Spectral gap of a quantum graph with ten vertices and 17 wires

The wires are AB, AE, EF, EH of length 1; BG, DE, DF, FI, HJ, IJ of length 2; AD, AF, BC, CG, CJ, DG, HI of length 3. The Hamiltonian is −d²/dx², with ψ continuous and outgoing slopes that add up to zero at each vertex, so λ₁ = 0. Bound the gap λ₂. How far does it fall when a wire is cut at its midpoint?

Bounds are rounded outwards (lower ones down, upper ones up). Percentages and ratios come from the printed bounds.

No single cut disconnects the graph, so rearrangement compares it with a ring of the same length 37: λ₂ ≥ 4π²/1369 ≥ 0.0288.

From above, take ψ linear on each wire, with A = 0, B = 7, C = 10, D = 0, E = −4, F = −5, G = 11, H = −8, I = −10, J = −6.

wire | ℓ | ∫ψ′² | ∫ψ | ∫ψ²
AB | 1 | 49 | 7/2 | 49/3
AD | 3 | 0 | 0 | 0
AE | 1 | 16 | −2 | 16/3
AF | 3 | 25/3 | −15/2 | 25
BC | 3 | 3 | 51/2 | 219
BG | 2 | 8 | 18 | 494/3
CG | 3 | 1/3 | 63/2 | 331
CJ | 3 | 256/3 | 6 | 76
DE | 2 | 8 | −4 | 32/3
DF | 2 | 25/2 | −5 | 50/3
DG | 3 | 121/3 | 33/2 | 121
EF | 1 | 1 | −9/2 | 61/3
EH | 1 | 16 | −6 | 112/3
FI | 2 | 25/2 | −15 | 350/3
HI | 3 | 4/3 | −27 | 244
HJ | 2 | 2 | −14 | 296/3
IJ | 2 | 8 | −16 | 392/3
all | 37 | 815/3 | 0 | 4900/3

Its mean is zero, so λ₂ ≤ (815/3)/(4900/3) = 163/980 ≤ 0.1664.

On all such functions, ∫ψ′² − 0.15∫ψ² has the diagonal (2.267, 1.533, 0.55, 1.167, 3.25, 1.933, 0.7667, 1.533, 0.9833, 0.9833) and the off-diagonals −1.025 for ℓ = 1, −0.55 for ℓ = 2 and −0.4083 for ℓ = 3. Of its pivots 2.27, 1.07, 0.394, 1.05, 1.82, −0.509, 3.81, 1.08, 0.470, 0.346, one is negative, so these functions' gap exceeds 0.15. The rest of a general ψ vanishes at the vertices, adds its energy without a cross term, and costs at least π²/9. By Cauchy–Schwarz, 1/λ₂ ≤ 1/0.15 + 9/π², so λ₂ ≥ 0.1319. Dividing the wires into equal elements, the same two arguments give:

length | nodes | lower | upper | width/upper | time
1 | 30 | 0.1514 | 0.1539 | 1.6% | 2 ms
1/2 | 67 | 0.15176 | 0.15236 | 0.39% | 3 ms
1/4 | 141 | 0.15184 | 0.15200 | 0.11% | 10 ms
1/8 | 289 | 0.151866 | 0.151903 | 0.024% | 60 ms

On a wire of length ℓ, a solution of energy k² is fixed by its end values, which allows an exact count. The number of levels below k² is Σ⌊kℓ/π⌋ plus the number of negative Gaussian pivots of the vertex matrix with diagonal Σ cot kℓ and off-diagonals −1/sin kℓ.

Here every kℓ is below π, so only the pivots count.

k | pivots, A to J | count
0.3897 | 5.72, 2.66, 0.831, 2.52, 4.21, −2.84, 5.95, 2.40, 0.542, 0.0010 | 1
0.38971 | 5.72, 2.66, 0.831, 2.52, 4.21, −2.84, 5.95, 2.40, 0.541, −0.00014 | 2

The count alone gives 0.1518660 ≤ λ₂ ≤ 0.1518739, and its lower bound is 5.3 times the first one.

A cut only removes a constraint, so it cannot raise λ₂. The same count is repeated for each wire.

cut | trial ψ at its vertices | new λ₂ ≥ | new λ₂ ≤ | change of midpoint
CJ | 10, −6 | 0.073420 | 0.073421 | −52%
DG | 0, 11 | 0.097090 | 0.097091 | −36%
AB | 0, 7 | 0.071828 | 0.071829 | −53%
AF | 0, −5 | 0.14189 | 0.14190 | −6.6%
DF | 0, −5 | 0.13631 | 0.13632 | −10%
FI | −5, −10 | 0.10688 | 0.10689 | −30%
AE | 0, −4 | 0.12388 | 0.12389 | −18%
BG | 7, 11 | 0.13455 | 0.13456 | −11%
DE | 0, −4 | 0.14244 | 0.14245 | −6.2%
EH | −4, −8 | 0.086782 | 0.086783 | −43%
IJ | −10, −6 | 0.12781 | 0.12782 | −16%
BC | 7, 10 | 0.12360 | 0.12361 | −19%
HI | −8, −10 | 0.14937 | 0.14938 | −1.6%
HJ | −8, −6 | 0.13567 | 0.13568 | −11%
CG | 10, 11 | 0.12378 | 0.12379 | −18%
EF | −4, −5 | 0.14990 | 0.14991 | −1.3%
AD | 0, 0 | 0.15163 | 0.15164 | −0.15%

Among these, the largest fall is 53%, for AB.